An exciton on an ionized acceptor in a cavity of radius 4: a lower bound from the local energy, built term by term

Particles 1 and 2 move with masses 1 and 2 and charges −1 and 1, around a fixed particle 3 of charge −1. The distances of 1 and 2 from 3 are a and b, and from each other u. Throughout, ∇² stands for Σ∇ᵢ²/mᵢ and ∇f·∇g for Σ∇ᵢf·∇ᵢg/mᵢ, summed over the moving particles. A hard wall confines them to a ≤ 4 and b ≤ 4. E is the ground-state energy. In units with ħ = 1, in which the Coulomb energy of unit charges at unit distance is 1,
  H = −∇²/2 + V, with V = 1/a − 1/b − 1/u.
A large variational calculation gives E ≈ −0.69010 (computed). The task is to prove a lower bound without a basis set.

The configurations are |a − b| ≤ u ≤ a + b, with a ≤ 4 and b ≤ 4. The cosines of the triangle's angles at 1, 2 and 3 are c₁ = (a² + u² − b²)/(2au), c₂ = (b² + u² − a²)/(2bu) and c = (a² + b² − u²)/(2ab). The lowest state is unique and has no nodes, so it is a function of a, b and u. With Δ = ∇²,
  |∇a|² = 1, |∇b|² = 1/2, |∇u|² = 3/2, ∇a·∇b = 0, ∇a·∇u = c₁, ∇b·∇u = c₂/2, Δa = 2/a, Δb = 1/b, Δu = 3/u.

The local energy of φ = exp(−S) is
  W = Hφ/φ = V + ΔS/2 − |∇S|²/2.
For any state ψ of this form, integration by parts gives ⟨ψ|H − W|ψ⟩ = ∫|∇ψ − ψ∇φ/φ|²/2 ≥ 0, so E ≥ inf W (Barta's inequality). Here S must be finite inside the region. It may have cusps, but no kink across a surface, which would add a delta function to W. W is concave in the coefficients of S, so optimizing them is a convex problem with one constraint for each configuration, and only a few constraints are active. Adding a multiple of f to S changes W at the rate Δf/2 − ∇S·∇f. It can raise the best bound by at most its coefficient times the sum of these rates, weighted by the active constraints' Lagrange multipliers. Limits are for ε → 0⁺. Where W diverges, the constraint is that its leading coefficient is not negative, and the rates are those of that coefficient. The rates use the printed coefficients. Multipliers and optimized values are only computed. The multipliers add up to 1, apart from those where W diverges, and negligible ones are left out. “Proved” means that W ≥ the bound, with its denominators cleared, was verified rigorously for all configurations by Bernstein subdivision. Proved bounds are rounded down, and the gaps and their percentages come from the bounds and E as printed.

Start with S = αa + βb + γu + δ ln(16 − a²) + η ln(16 − b²), for which
  W = (α + 1)/a + (β − 2)/(2b) + (3γ − 2)/(2u) − 3γ²/4 − 3δ/(16 − a²) − 2δa²/(16 − a²)² − 3η/(2(16 − b²)) − ηb²/(16 − b²)² − (α − 2δa/(16 − a²))²/2 − (β − 2ηb/(16 − b²))²/4 − γc₁(α − 2δa/(16 − a²)) − γc₂(β − 2ηb/(16 − b²))/2.
With η = 0, δ = −1, γ = 0.67, β = 2 and α = −0.37, E ≥ −1.46 is proved, which leaves a gap of 0.77 to the computed E.
At the optimum, the active constraints are:
  (1) a = 3.06, b = 3.24, u = 6.3 (in line on opposite sides of 3): multiplier 0.62
  (2) a = 1.57, b = 3.8, u = 2.23 (in line on the same side of 3): multiplier 0.38
  (3) a = 2 + ε, b = ε, u = 2 (particle 2 at 3, in line on the same side of 3): εW → β/2 − 1, multiplier 2.4
  (4) a = 2 − ε, b = 4 − ε, u = 2 (particle 2 at the wall, in line on the same side of 3): ε²W → −η²/4 − η/4, multiplier 1.7
  (5) a = 2, b = 2, u = ε (particles 1 and 2 together): εW → 3γ/2 − 1, multiplier 1.3
  (6) a = 4 − ε, b = 2 − ε, u = 2 (particle 1 at the wall, in line on the same side of 3): ε²W → −δ²/2 − δ/2, multiplier 0.025
Constraint (1) lies on b = a + ℓ, u = 2a + ℓ for some ℓ, where
  W = (α + 1)/a − 3δ/(16 − a²) − 2δa²/(16 − a²)² + (3γ − 2)/(2(2a + ℓ)) − 3η/(2(4 + a + ℓ)(4 − a − ℓ)) − η(a + ℓ)²/((4 + a + ℓ)²(4 − a − ℓ)²) + (β − 2)/(2(a + ℓ)) − (α + γ − 2δa/(16 − a²))²/2 − (β + γ − 2η(a + ℓ)/((4 + a + ℓ)(4 − a − ℓ)))²/4.

Each new term comes from a scan of simple ones, with constants sized from the variational wave function. Every candidate in turn is added, with all the coefficients roughly optimized, and one is picked by how much of the gap it closes, with a penalty for a long Δf. The other candidates shown are sampled afterwards, favouring those that gain, but leaving out any that beat it or nearly tie. Pairs of the candidates shown are tried too, though some may be skipped. A pair is kept only if it looks clearly better than those tried that include the term picked and have no tiny coefficient. The search also tries dropping a term that it added earlier, or changing any constant in it. These tries are reported only when they are adopted.

Round 1. About 190 candidates are tried for a term ζf, including these:
  f = ln(20 + b² + u²), Δf = 2(120 + a² + 4b² + 2u²)/(20 + b² + u²)².
  f = (a² − b²)/(2 + u), Δf = 3/(2 + u) − 3(a² − b²)/(u(2 + u)²) − 4ac₁/(2 + u)² + 2bc₂/(2 + u)² + 3(a² − b²)/(2 + u)³.
  f = ln(2 + b² + u²), Δf = 2(12 + a² + 4b² + 2u²)/(2 + b² + u²)².
  f = u²/(a + b), Δf = 9/(a + b) − 2u²/(a(a + b)²) − u²/(b(a + b)²) − 2u(2c₁ + c₂)/(a + b)² + 3u²/(a + b)³.
  f = (a² − b²)/(5 + u), Δf = 3/(5 + u) − 3(a² − b²)/(u(5 + u)²) − 4ac₁/(5 + u)² + 2bc₂/(5 + u)² + 3(a² − b²)/(5 + u)³.
With all the coefficients optimized again:
  f | rates at (1), (2), (3), (4), (5), (6) | weighted sum | best ζ | bound
  ln(20 + b² + u²) | −0.53, −0.38, 0, 0, 0, 0 | −0.47 | −3.4 | −0.94
  (a² − b²)/(2 + u) | 0.24, 2.5, 0, 0, 0, 0 | 1.1 | 0.17 | −1.38
  ln(2 + b² + u²) | −0.73, −0.74, 0, 0, 0, 0 | −0.73 | −0.80 | −1.21
  u²/(a + b) | −2.6, −0.86, −0.5, 0, 0, 0 | −3.1 | −0.32 | −0.99
  (a² − b²)/(5 + u) | 0.19, 1.7, 0, 0, 0, 0 | 0.76 | 0.63 | −1.35
Keep ln(20 + b² + u²), so that S = αa + βb + γu + δ ln(16 − a²) + η ln(16 − b²) + ζ ln(20 + b² + u²).
With ζ = −3.4, η = −0.3, δ = −0.87, γ = 0.73, β = 2.16 and α = 0.13, E ≥ −0.96 is proved, which leaves a gap of 0.27.
At the optimum, the active constraints are:
  (1) a = 1.95, b = 0.59, u = 1.92 (78° apart as seen from 3): multiplier 0.44
  (2) a = 1.54, b = 0.31, u = 1.85 (in line on opposite sides of 3): multiplier 0.41
  (3) a = 1.68, b = 2.03, u = 0.35 (in line on the same side of 3): multiplier 0.11
  (4) a = 3.63, b = 3.14, u = 0.49 (in line on the same side of 3): multiplier 0.04

Round 2. About 190 candidates are tried for a term κf, including these:
  f = ln(3 + a² + b² + u²), Δf = 6(9 + 2a² + 3b² + u²)/(3 + a² + b² + u²)².
  f = au/(a + u), Δf = (3a⁴ + 2a³u − 2ab²u + 2au³ + 2u⁴)/(au(a + u)³).
  f = (u − a)²/(2 + b), Δf = −4(u − a)/(a(2 + b)) + 6(u − a)/(u(2 + b)) + (5 − 4c₁)/(2 + b) − (u − a)²/(b(2 + b)²) − 2c₂(u − a)/(2 + b)² + (u − a)²/(2 + b)³.
  f = ln(3 + a² + u²), Δf = (45 + 7a² + 4b² + 5u²)/(3 + a² + u²)².
  f = bu/(a + b + u), Δf = 3b/(u(a + b + u)) + u/(b(a + b + u)) + c₂/(a + b + u) − 2bu/(a(a + b + u)²) − b(6 + 2c₁ + c₂)/(a + b + u)² − u(2 + c₂)/(a + b + u)² + 2bu(3 + 2c₁ + c₂)/(a + b + u)³.
  f = b³, Δf = 6b.
  f = b²u, Δf = 3b²/u + 3u + 2bc₂.
With all the coefficients optimized again:
  f | rates at (1), (2), (3), (4) | weighted sum | best κ | bound
  ln(3 + a² + b² + u²) | −0.051, −0.29, 0.33, −0.77 | −0.14 | −0.52 | −0.885
  au/(a + u) | −0.055, −0.17, 1.3, 0.23 | 0.058 | 0.13 | −0.941
  (u − a)²/(2 + b) | 0.23, −0.11, 0.013, −3.9 | −0.098 | no gain (meaning under about 1% of what is left to gain)
  ln(3 + a² + u²) | −0.085, −0.37, 1.1, −1.1 | −0.11 | −0.41 | −0.921
  bu/(a + b + u) | −0.11, 0.18, 1.2, 0.15 | 0.16 | 0.77 | −0.844
  b³ | 0.71, 0.60, −8.3, −7.4 | −0.65 | −0.032 | −0.932
  b²u | 0.64, 1.7, 13, 2.2 | 2.5 | 0.0053 | −0.935
Keep bu/(a + b + u), so that S = αa + βb + γu + δ ln(16 − a²) + η ln(16 − b²) + ζ ln(20 + b² + u²) + κbu/(a + b + u).
With κ = 0.8, ζ = −1.2, η = −0.1, δ = −0.9, γ = 0.33, β = 1.75 and α = 0.06, E ≥ −0.853 is proved, which leaves a gap of 0.16.
At the optimum, the active constraints are:
  (1) a = 1.91, b = 0.48, u = 2.08 (104° apart as seen from 3): multiplier 0.94
  (2) a = 3.67, b = 3.29, u = 0.38 (in line on the same side of 3): multiplier 0.03
  (3) a = 2.6, b = 3.6, u = 6.2 (in line on opposite sides of 3): multiplier 0.03
  (4) a = 1.5ε, b = ε, u = 0.5ε (both at 3, in line on the same side of 3): εW → 2α/3 + β/2 + 3γ + 29κ/54 − 7/3, multiplier 0.087

Round 3. About 190 candidates are tried for a term νf, including these:
  f = (u − a)³/(2 + b)², Δf = −6(u − a)²/(a(2 + b)²) + 9(u − a)²/(u(2 + b)²) + 3(5 − 4c₁)(u − a)/(2 + b)² − 2(u − a)³/(b(2 + b)³) − 6c₂(u − a)²/(2 + b)³ + 3(u − a)³/(2 + b)⁴.
  f = ln(5 + b² + u²), Δf = 2(30 + a² + 4b² + 2u²)/(5 + b² + u²)².
  f = (a − b)³/(2 + u)², Δf = 6(a − b)²/(a(2 + u)²) − 3(a − b)²/(b(2 + u)²) + 9(a − b)/(2 + u)² − 6(a − b)³/(u(2 + u)³) + 6(a − b)²(c₂ − 2c₁)/(2 + u)³ + 9(a − b)³/(2 + u)⁴.
  f = (u − a)/(1 + a + u), Δf = −2/(a(1 + a + u)) + 3/(u(1 + a + u)) − 2(u − a)/(a(1 + a + u)²) − 3(u − a)/(u(1 + a + u)²) − 1/(1 + a + u)² + (5 + 4c₁)(u − a)/(1 + a + u)³.
  f = ab/(a + b), Δf = (a⁴ + 2b⁴)/(ab(a + b)³).
With all the coefficients optimized again:
  f | rates at (1), (2), (3), (4) | weighted sum | best ν | bound
  (u − a)³/(2 + b)² | 0.038, 4.7, −1.1, 0 | 0.14 | 0.085 | −0.837
  ln(5 + b² + u²) | −0.075, 0.0017, −0.51, 0 | −0.086 | −0.25 | −0.830
  (a − b)³/(2 + u)² | 0.35, −0.00038, −0.046, 0 | 0.33 | 0.13 | −0.808
  (u − a)/(1 + a + u) | −0.083, 0.45, −0.052, 2.3 | 0.13 | 0.66 | −0.817
  ab/(a + b) | −0.16, −0.82, −0.36, 0.15 | −0.17 | −0.32 | −0.802
Keep ab/(a + b), so that S = αa + βb + γu + δ ln(16 − a²) + η ln(16 − b²) + ζ ln(20 + b² + u²) + κbu/(a + b + u) + νab/(a + b).
With ν = −0.32, κ = 1, ζ = −1, η = −0.002, δ = −0.89, γ = 0.285, β = 1.82 and α = 0.137, E ≥ −0.804 is proved, which leaves a gap of 0.11.

So far, S = 0.137a + 1.82b + 0.285u − 0.89 ln(16 − a²) − 0.002 ln(16 − b²) − ln(20 + b² + u²) + bu/(a + b + u) − 0.32ab/(a + b)
gives E ≥ −0.804. The gap is 15% of the first one. Optimized, all the terms give −0.802, and leaving out one that was added earlier would give:
  without ln(20 + b² + u²): −1.13
  without bu/(a + b + u): −0.93

The search went further. Those steps are left out, as each gained little or was not proved, but they did lead to a better bound. The best one proved is E ≥ −0.781, which leaves a gap of 0.091, and comes from
  S = 0.107a + 1.96b + 0.28u − 0.9 ln(16 − a²) − 1.14 ln(20 + b² + u²) + bu/(a + b + u) − 0.46ab/(a + b) − 0.05b² + 0.006a²u.